Be₂⁷⁺ at a bond length of 2.5, lowest δg state: bounding the mean of (2z² − x² − y²)/2 from both sides by a moment bootstrap

An electron moves around two fixed nuclei on the z axis: A, of charge 4, at z = −1.25, and B, of charge 4, at z = 1.25. Its distances are a from A and b from B. E is the lowest level with angular momentum 2 about the z axis. In atomic units, without the constant Coulomb energy between A and B,
  H = −∇²/2 + V, with V = −4/a − 4/b.
Take it as known from a trial state that E ≤ −2.36074. The trial state's other means are not bounds, however. The task is to bound the mean of (2z² − x² − y²)/2 in the exact state, without a basis set.

Use the prolate spheroidal coordinates λ = 2(a + b)/5 and μ = 2(a − b)/5, and let p = λ² − μ², so that λ ≥ 1, −1 ≤ μ ≤ 1 and V = −32λ/(5p). The lowest state is unique and has no nodes beyond those that its symmetry forces, so it is χ times a function of λ and μ that is even in μ, where χ = (x + iy)². As ∇²χ = 0, ∇²(χf) = χΔf, where Δf = ∇²f + 2∇χ·∇f/χ. Then
  |∇λ|² = 16(λ² − 1)/(25p), |∇μ|² = 16(1 − μ²)/(25p), ∇λ·∇μ = 0, Δλ = 96λ/(25p), Δμ = −96μ/(25p).
The quantity to bound is the mean of O = 25/32 − 25λ²/32 − 25μ²/32 + 75λ²μ²/32. In the trial state, which comes from a large variational calculation, this mean is about −0.86 (computed).

Let ψ be the lowest state, ⟨X⟩ the mean of X with weight |ψ|², and g = ∇ ln(ψ/χ). For any function f, ⟨f(H − E)⟩ = 0, which after integrating by parts reads
  ⟨f|g|²/2 + f(V − E) − Δf/4⟩ = 0.
For any vector field Y, integrating by parts gives
  ⟨Y·g + div Y/2⟩ = 0,
where div includes the weight |χ|², so that div(h∇v) = ∇h·∇v + hΔv. Here Y and ∇f must stay bounded near the charges, have no jumps, and grow at most like a power, so that no boundary term is left. The bootstrap keeps a few of these identities, forgets that they come from a wave function, and allows any probability distribution of the configuration and of g that satisfies them. The bound is the most extreme mean of any allowed distribution. An identity that this distribution already satisfies can't improve it alone. One that it violates may not either, if other distributions tie with it. To prove a bound, add the identities with multipliers, so that f and Y become sums. Completing the square in g gives
  ⟨f(V − E) − Δf/4 + div Y/2 − |Y|²/(2f)⟩ ≤ 0, provided that f ≥ 0.
As f ≥ 0, this stays true with E raised to −2.36074. Call the function in these brackets U. Then if O + U ≥ C everywhere, ⟨O⟩ ≥ C, and if O − U ≤ C everywhere, ⟨O⟩ ≤ C. “Proved” means that this was verified rigorously for all configurations by Bernstein subdivision. Proved bounds are rounded outwards. Limits are for ε → 0⁺, and a vanishing probability can still add to a mean that is large there. The distributions are rounded, so they meet even the kept identities only to within about 3% of their terms.

Each round scans a list of 26 simple identities for single additions, taking each f with its matching Y. It also looks for groups, by adding all the identities up to some degree and, if they gain, dropping the least useful in turn. It sets aside additions that gain too little, are numerically doubtful, or would bring more than 6 new identities or 14 in all. Of the rest it keeps the one with the largest estimate of ln(old gap/new gap)/(n + 1), even if another has a better bound. Here n is the number of identities added, and the gap is to the trial state's mean of O. Any other additions shown are picked afterwards, and only if their bounds are worse and don't nearly tie. The tests on the distributions also come afterwards, and play no part in the choice.

First the lower bound. Start with (1) and (2):
  (1) f = 1: ⟨|g|²⟩/2 − 32⟨λ/p⟩/5 − E = 0.
  (2) Y = ∇λ: ⟨∇λ·g⟩ + 48⟨λ/p⟩/25 = 0.
No bound is found with these alone, so the search first adds (3) and (4):
  (3) f = λ²: ⟨λ²|g|²⟩/2 + 8⟨1/p⟩/25 − 56⟨λ²/p⟩/25 − 32⟨λ³/p⟩/5 − E⟨λ²⟩ = 0.
  (4) Y = λ²∇λ: ⟨λ²∇λ·g⟩ + 64⟨λ³/p⟩/25 − 16⟨λ/p⟩/25 = 0.
With f = 1.44λ² − 1.42 and Y = (3λ² − 0.8)∇λ, ⟨O⟩ ≥ −2.47 is proved.
The allowed distribution with the smallest ⟨O⟩ is about this one (computed), which no wave function has:
  probability 0.89 at λ = 2.2, μ = 0 (in the midplane), with g = −2.47∇λ
  probability 0.11 at λ = 1.15, μ = 1 (on the axis, 0.19 from B), with g = −6.54∇λ

Round 1. Some of the candidate identities, tested on this distribution with E = −2.36074:
  (5) Y = λ∇λ: ⟨λ∇λ·g⟩ + 56⟨λ²/p⟩/25 − 8⟨1/p⟩/25 = 0.
    Here the left side is −2.99 + 3.00 − 0.17 ≈ −0.16.
  (6) f = λ: ⟨λ|g|²⟩/2 − 24⟨λ/p⟩/25 − 32⟨λ²/p⟩/5 − E⟨λ⟩ = 0.
    Here the left side is 4.76 − 0.76 − 8.58 + 4.92 ≈ 0.34.
  (7) Y = λμ²∇λ: ⟨λμ²∇λ·g⟩ + 56⟨λ²μ²/p⟩/25 − 8⟨μ²/p⟩/25 = 0.
    Here the left side is −0.53 + 1.01 − 0.11 ≈ 0.37.
Adding identities to those kept so far would give (computed):
  (5): ⟨O⟩ ≥ −2.36
  (5) and (6): ⟨O⟩ ≥ −2.10
  (7): ⟨O⟩ ≥ −1.69
Keep (7). With f = 0.14 + 1.45λ² and Y = (0.6 + 3.4λ² + 3.4λμ²)∇λ, ⟨O⟩ ≥ −1.72 is proved.
The allowed distribution with the smallest ⟨O⟩ is about this one (computed), which no wave function has:
  probability 0.56 at λ = 1.52, μ = 0 (in the midplane), with g = −2.42∇λ
  probability 0.32 at λ = 2.67, μ = 0 (in the midplane), with g = −2.37∇λ
  probability 0.12 at λ = 1.51, μ = 1 (on the axis, 0.64 from B), with g = −3.91∇λ

Round 2. Some of the candidate identities, tested on this distribution with E = −2.36074:
  (6) as above.
    Here the left side is 3.11 − 0.60 − 7.00 + 4.45 ≈ −0.04.
  (5) as above.
    Here the left side is −2.32 + 2.45 − 0.12 ≈ 0.01.
  (8) Y = μ∇μ: ⟨μ∇μ·g⟩ + 8⟨1/p⟩/25 − 56⟨μ²/p⟩/25 = 0.
    Here the left side is 0 + 0.122 − 0.210 ≈ −0.088.
Adding identities to those kept so far would give (computed):
  (5) and (6): ⟨O⟩ ≥ −1.65
  (5): no gain (meaning under about 1% of what is left to gain)
  (5) and (8): ⟨O⟩ ≥ −1.13
  (8): ⟨O⟩ ≥ −1.61
Keep (5) and (8). With f = 36.55 + 1.35λ² and Y = (78 + 8λ + 2λ² + 6λμ²)∇λ − 36μ∇μ, ⟨O⟩ ≥ −1.15 is proved.
The allowed distribution with the smallest ⟨O⟩ is about this one (computed), which no wave function has:
  probability 0.577 at λ = 1.52, μ = 0.42 (1.4 from B), with g = −2.43∇λ + 0.38∇μ
  probability 0.35 at λ = 2.5, μ = 0 (in the midplane), with g = −2.46∇λ
  probability 0.054 at λ = 2.36, μ = 1 (on the axis, 1.7 from B), with g = −2.77∇λ + 0.82∇μ
  probability 0.019 at λ = 1.8, μ = 0 (in the midplane), with g = −2.42∇λ

Round 3. Some of the candidate identities, tested on this distribution with E = −2.36074:
  (6) as above.
    Here the left side is 2.81 − 0.57 − 6.78 + 4.52 ≈ −0.02.
  (9) f = μ²: ⟨μ²|g|²⟩/2 − 8⟨1/p⟩/25 + 56⟨μ²/p⟩/25 − 32⟨λμ²/p⟩/5 − E⟨μ²⟩ = 0.
    Here the left side is 0.253 − 0.110 + 0.133 − 0.642 + 0.368 ≈ 0.002.
  (10) Y = μ²∇λ: ⟨μ²∇λ·g⟩ + 48⟨λμ²/p⟩/25 = 0.
    Here the left side is −0.193 + 0.193 ≈ 0.000.
  (11) Y = λμ⁴∇λ: ⟨λμ⁴∇λ·g⟩ + 56⟨λ²μ⁴/p⟩/25 − 8⟨μ⁴/p⟩/25 = 0.
    Here the left side is −0.252 + 0.191 − 0.006 ≈ −0.067.
Adding identities to those kept so far would give (computed):
  (6): ⟨O⟩ ≥ −1.126
  (9) and (10): no gain
  (10): no gain
  (11): ⟨O⟩ ≥ −1.012
Keep (11). With f = 35.018 + 1.49λ² and Y = (74.2 + 8λ + 2.4λ² + 7.5λμ² − 2.2λμ⁴)∇λ − 34μ∇μ, ⟨O⟩ ≥ −1.016 is proved.
The allowed distribution with the smallest ⟨O⟩ is about this one (computed), which no wave function has:
  probability 0.4 at λ = 1.62, μ = 0 (in the midplane), with g = −2.4∇λ
  probability 0.23 at λ = 2.34, μ = 0.59 (2.2 from B), with g = −2.58∇λ + 0.46∇μ
  probability 0.2 at λ = 1.41, μ = 0.59 (1.0 from B), with g = −2.46∇λ + 0.53∇μ
  probability 0.17 at λ = 2.64, μ = 0 (in the midplane), with g = −2.47∇λ

Round 4. Some of the candidate identities, tested on this distribution with E = −2.36074:
  (12) f = λ³: ⟨λ³|g|²⟩/2 + 24⟨λ/p⟩/25 − 96⟨λ³/p⟩/25 − 32⟨λ⁴/p⟩/5 − E⟨λ³⟩ = 0.
    Here the left side is 13.3 + 0.6 − 7.7 − 26.0 + 19.7 ≈ −0.1.
  (13) Y = λ³∇λ: ⟨λ³∇λ·g⟩ + 72⟨λ⁴/p⟩/25 − 24⟨λ²/p⟩/25 = 0.
    Here the left side is −10.6 + 11.7 − 1.0 ≈ 0.1.
  (10) as above.
    Here the left side is −0.181 + 0.185 ≈ 0.004.
  (6) as above.
    Here the left side is 2.83 − 0.56 − 6.77 + 4.53 ≈ 0.03.
  (14) Y = λμ∇μ: ⟨λμ∇μ·g⟩ + 8⟨λ/p⟩/25 − 56⟨λμ²/p⟩/25 = 0.
    Here the left side is 0.034 + 0.188 − 0.216 ≈ 0.006.
Adding identities to those kept so far would give (computed):
  (10): ⟨O⟩ ≥ −1.009
  (6): ⟨O⟩ ≥ −1.002
  (14): ⟨O⟩ ≥ −1.004
  (6), (12) and (13): ⟨O⟩ ≥ −0.961
Keep (6), (12) and (13). Leaving one of them out would give, for example (computed):
  (12) and (13) alone: no gain
  (6) and (12) alone: ⟨O⟩ ≥ −1.002
With f = 22.526 + 24λ − 9.549λ² + 1.483λ³ and Y = (50.9 + 61.5λ − 24.9λ² + 4λ³ + 8.3λμ² − 2.4λμ⁴)∇λ − 37.7μ∇μ, ⟨O⟩ ≥ −0.964 is proved.

Now the upper bound. Start with (1) and (2).
No bound is found with these alone, so the search first adds (15) and (16):
  (15) f = λ²μ²: ⟨λ²μ²|g|²⟩/2 − 8⟨λ²/p⟩/25 + 8⟨μ²/p⟩/25 − 32⟨λ³μ²/p⟩/5 − E⟨λ²μ²⟩ = 0.
  (16) Y = λ²μ²∇λ: ⟨λ²μ²∇λ·g⟩ + 64⟨λ³μ²/p⟩/25 − 16⟨λμ²/p⟩/25 = 0.
With f = 0.4 + 2λ²μ² and Y = (4 + 4λ²μ²)∇λ, ⟨O⟩ ≤ 7.7 is proved.

Round 1. Some of the candidate identities:
  (17) Y = λ²μ∇μ: ⟨λ²μ∇μ·g⟩ + 8⟨λ²/p⟩/25 − 56⟨λ²μ²/p⟩/25 = 0.
Adding identities to those kept so far would give (computed):
  (8): ⟨O⟩ ≤ 0.5
  (17): ⟨O⟩ ≤ −0.1
  (14): ⟨O⟩ ≤ 0.0
  (10): ⟨O⟩ ≤ 7.0
  (9) and (10): ⟨O⟩ ≤ 7.0
Keep (17). With f = 3.02 + 1.9λ²μ² and Y = (8.9 + 4λ²μ²)∇λ − 3.5λ²μ∇μ, ⟨O⟩ ≤ −0.03 is proved.
The allowed distribution with the largest ⟨O⟩ is about this one (computed), which no wave function has:
  probability 0.947 at λ = 1.74, μ = 0.36 (1.7 from B), with g = −2.78∇λ + 1.01∇μ
  probability 0.051 at λ = 2.9, μ = 1 (on the axis, 2.4 from B), with g = −2.24∇λ + 1.55∇μ
  probability 0.002 at λ = 1.02, μ = 1 (on the axis, 0.025 from B), with g = −2.61∇λ + 0.73∇μ

Round 2. Some of the candidate identities, tested on this distribution with E = −2.36074:
  (8) as above.
    Here the left side is 0.066 + 0.123 − 0.221 ≈ −0.032.
  (6) as above.
    Here the left side is 3.25 − 0.61 − 7.03 + 4.24 ≈ −0.15.
  (5) as above.
    Here the left side is −2.27 + 2.46 − 0.12 ≈ 0.07.
Adding identities to those kept so far would give (computed):
  (8): ⟨O⟩ ≤ −0.10
  (5), (6) and (8): ⟨O⟩ ≤ −0.65
Keep (5), (6) and (8). Leaving one of them out would give, for example (computed):
  (5) and (6) alone: ⟨O⟩ ≤ −0.20
  (6) and (8) alone: ⟨O⟩ ≤ −0.10
With f = 13.58 + 0.2λ + 2.22λ²μ² and Y = (29.2 + 4λ + 4.4λ²μ²)∇λ + (−12.6μ − 3.3λ²μ)∇μ, ⟨O⟩ ≤ −0.64 is proved.
The allowed distribution with the largest ⟨O⟩ is about this one (computed), which no wave function has:
  probability 0.832 at λ = 1.65, μ = 0.4 (1.6 from B), with g = −2.54∇λ + 0.58∇μ
  probability 0.12 at λ = 3.1, μ = 0 (in the midplane), with g = −2.93∇λ
  probability 0.035 at λ = 3, μ = 1 (on the axis, 2.5 from B), with g = −2.37∇λ + 1.24∇μ
  probability 0.008 at λ = 1.25, μ = 0.85 (0.50 from B), with g = −2.4∇λ + 0.924∇μ
  probability 0.005 at λ = 1.3, μ = 1 (on the axis, 0.38 from B), with g = −2.38∇λ + 1.03∇μ

Round 3. Some of the candidate identities, tested on this distribution with E = −2.36074:
  (9) as above.
    Here the left side is 0.269 − 0.115 + 0.158 − 0.748 + 0.422 ≈ −0.014.
  (10) as above.
    Here the left side is −0.212 + 0.224 ≈ 0.012.
  (3) as above.
    Here the left side is 6.7 + 0.1 − 2.4 − 12.7 + 8.9 ≈ 0.6.
Adding identities to those kept so far would give (computed):
  (9) and (10): ⟨O⟩ ≤ −0.683
  (3) and (10): ⟨O⟩ ≤ −0.726
Keep (3) and (10). Leaving one of them out would give, for example (computed):
  (10) alone: ⟨O⟩ ≤ −0.679
  (3) alone: ⟨O⟩ ≤ −0.686
With f = 28.349 − 4.4λ + 0.3λ² + 2.6λ²μ² and Y = (57.7 − 3λ + 5μ² + 5λ²μ²)∇λ + (−19μ − 3.9λ²μ)∇μ, ⟨O⟩ ≤ −0.724 is proved.
The allowed distribution with the largest ⟨O⟩ is about this one (computed), which no wave function has:
  probability 0.6126 at λ = 1.55, μ = 0.4 (1.4 from B), with g = −2.4∇λ + 0.49∇μ
  probability 0.34 at λ = 2.5, μ = 0.32 (2.7 from B), with g = −2.58∇λ + 0.66∇μ
  probability 0.047 at λ = 2.32, μ = 1 (on the axis, 1.7 from B), with g = −2.45∇λ + 1.18∇μ
  probability 0.0004 at λ = 1.03, μ = 1 (on the axis, 0.038 from B), with g = −2.41∇λ + 0.86∇μ

Round 4. Some of the candidate identities, tested on this distribution with E = −2.36074:
  (18) f = μ⁶: ⟨μ⁶|g|²⟩/2 − 24⟨μ⁴/p⟩/5 + 264⟨μ⁶/p⟩/25 − 32⟨λμ⁶/p⟩/5 − E⟨μ⁶⟩ = 0.
    Here the left side is 0.095 − 0.119 + 0.195 − 0.215 + 0.119 ≈ 0.075.
  (19) Y = μ⁶∇λ: ⟨μ⁶∇λ·g⟩ + 48⟨λμ⁶/p⟩/25 = 0.
    Here the left side is −0.0772 + 0.0644 ≈ −0.0128.
  (7) as above.
    Here the left side is −0.440 + 0.459 − 0.021 ≈ −0.002.
  (4) as above.
    Here the left side is −4.81 + 5.18 − 0.38 ≈ −0.01.
  (20) Y = μ³∇μ: ⟨μ³∇μ·g⟩ + 24⟨μ²/p⟩/25 − 72⟨μ⁴/p⟩/25 = 0.
    Here the left side is 0.0053 + 0.0640 − 0.0716 ≈ −0.0023.
Adding identities to those kept so far would give (computed):
  (18) and (19): ⟨O⟩ ≤ −0.777
  (7): ⟨O⟩ ≤ −0.732
  (4): ⟨O⟩ ≤ −0.729
  (20): no gain
Keep (18) and (19). Leaving one of them out would give, for example (computed):
  (19) alone: ⟨O⟩ ≤ −0.743
  (18) alone: ⟨O⟩ ≤ −0.774
With f = 27.694 − 5.1λ + 0.3λ² + 2.86λ²μ² + 0.7μ⁶ and Y = (56.7 − 5λ + 3μ² + 5.9λ²μ² − 0.5μ⁶)∇λ + (−22μ − 1.9λ²μ)∇μ, ⟨O⟩ ≤ −0.774 is proved.

Together, −0.964 ≤ ⟨O⟩ ≤ −0.774.